SU(4) electrons at fillings 1/2, 4/5 and 5/3 of the lowest Landau level, with Yukawa repulsion

Electrons with four degenerate flavours on the infinite plane are confined to the lowest Landau level, with ν particles per flux quantum. Lengths are in magnetic lengths ℓ, and energies in e²/ℓ. The pair potential is v(r) = exp(−0.4r)/r, with transform v̂(k) = 2π/√(k² + 0.16). We bound ε, the least interaction energy per particle less the uniform mean field, over all flavour states, in this projected model.

Bounds are rounded outwards: lower ones and their terms down, and upper ones (the trial states' energies) up. Gaps and percentages come from the printed numbers.

The guiding centres Rⱼ have a structure factor s = ⟨|Σⱼ exp(ik·Rⱼ)|²⟩/N ≥ 0, averaged over angles and without the mean density's peak. Write x = k² and [f] = ∫s f exp(−x/2) dx. A particle has on average aₘ = 2ν − 2(−1)ᵐ + [Lₘ] ≥ 0 partners of relative angular momentum m, with Laguerre's Lₘ(x). Swapping a pair's flavours gives −(−1)ᵐ, so the SU(4) generators' structure factor, also nonnegative, has moments [Lₘ]′ = 15/2 − (5/4)aₘ for even m and −15/2 + (3/4)aₘ for odd m. With U = v̂/(4π), ε = ε₀ + [U]/2, where ε₀ = −½∫U exp(−x/2) dx = −0.46784, rounded down. Since s ≥ 0, any W ≤ U has [W] ≤ [U], and any Y ≥ 0 has [Y] ≥ 0. A certificate is a W whose moment the constraints bound from below. Interval arithmetic proves each inequality for all x > 0.

ν = 1/2.
W = 0.33L₀ + 0.03L₁ = 0.36 − 0.03x ≤ U

x | 0.5 | 1 | 2 | 4 | 7 | 10 | 15
U | 0.6155 | 0.4642 | 0.3402 | 0.2451 | 0.1869 | 0.1569 | 0.1284
W | 0.3450 | 0.3300 | 0.3000 | 0.2400 | 0.1500 | 0.0600 | −0.0900

So [W] = 0.6 − 0.72ν + 0.33a₀ + 0.03a₁, and ε ≥ −0.4679 + 0.1200 = −0.3479.

ν = 4/5.
W = 0.1894L₀ + 0.0012L₃ = 0.1906 − 0.0036x + 0.0036x²/2 − 0.0012x³/6 ≤ U

x | 0.5 | 1 | 2 | 4 | 7.7 | 10 | 15
U | 0.6155 | 0.4642 | 0.3402 | 0.2451 | 0.1783 | 0.1569 | 0.1284
W | 0.1892 | 0.1886 | 0.1890 | 0.1922 | 0.1783 | 0.1346 | −0.1334

So [W] = 0.3764 − 0.3812ν + 0.1894a₀ + 0.0012a₃, and ε ≥ −0.46784 + 0.03572 = −0.43212.

ν = 5/3. No short certificate was found that gains much.

Upper bounds come from Hartree–Fock states with full flavours and one partly filled. Uniform occupation f of a flavour gives its particles fε₀.

State | ν = 1/2 | ν = 4/5 | ν = 5/3
uniform occupation | −0.233 | −0.3742 | −0.405
stripes | −0.291 (period 4) | −0.3910 (period 4.8) | −0.419 (period 4.2)
triangular Wigner crystal | −0.297 | −0.3964 (of holes) | −0.423 (of holes)
triangular crystal of 2-particle bubbles | −0.290 | −0.3805 (of holes) | −0.416 (of holes)

Optimized lower bounds follow, first from the pair constraints up to a given m, and last with one group of them left out.

Constraints | ν = 1/2 | ν = 4/5 | ν = 5/3 | Time
s ≥ 0 alone | −0.468 | −0.4679 | −0.468 | –
m ≤ 1 | −0.346 | −0.4365 | −0.468 | 0.03 s
m ≤ 3 | −0.346 | −0.4322 | −0.468 | 0.04 s
m ≤ 5 | −0.346 | −0.4309 | −0.468 | 0.05 s
m ≤ 7 | −0.346 | −0.4309 | −0.468 | 0.08 s
m ≤ 11 | −0.345 | −0.4308 | −0.468 | 0.1 s
m ≤ 15 | −0.345 | −0.4308 | −0.468 | 0.2 s
m ≤ 19 | −0.345 | −0.4308 | −0.468 | 0.2 s
m ≤ 18 without aₘ ≥ 0 | −0.468 | −0.4679 | −0.468 | –
m ≤ 19 without the flavour channel | −0.345 | −0.4308 | −0.468 | –

With gaps relative to the best trial energy:
At ν = 1/2, −0.345 ≤ ε ≤ −0.297 (16%); at maximal polarization, the pair constraints of the one partly filled flavour give ε ≥ −0.342.
At ν = 4/5, −0.4308 ≤ ε ≤ −0.3964 (8.7%); at maximal polarization, the pair constraints of the one partly filled flavour give ε ≥ −0.3987.
At ν = 5/3, −0.468 ≤ ε ≤ −0.423 (11%); at maximal polarization, the pair constraints of the one partly filled flavour give ε ≥ −0.429.

The first amplitudes at the relaxations' optima are uncertified, and 0 means under 0.0005. They're left out for ν = 5/3.

m | 0 | 1 | 2 | 3 | 4 | 5 | 6 | 7
pseudopotential Vₘ | 0.594 | 0.192 | 0.107 | 0.0704 | 0.0501 | 0.0376 | 0.0292 | 0.0232
ν = 1/2: aₘ with pair constraints | 0 | 0 | 0.19 | 4.69 | 1.06 | 0 | 0 | 0
in the best trial state | 0 | 1.17 | 0 | 2.58 | 0 | 1.99 | 0 | 1.50
ν = 4/5: aₘ with pair constraints | 0 | 1.13 | 4.79 | 0 | 0 | 0 | 3.29 | 6.40
in the best trial state | 0 | 3.00 | 0 | 3.04 | 0 | 3.18 | 0 | 3.35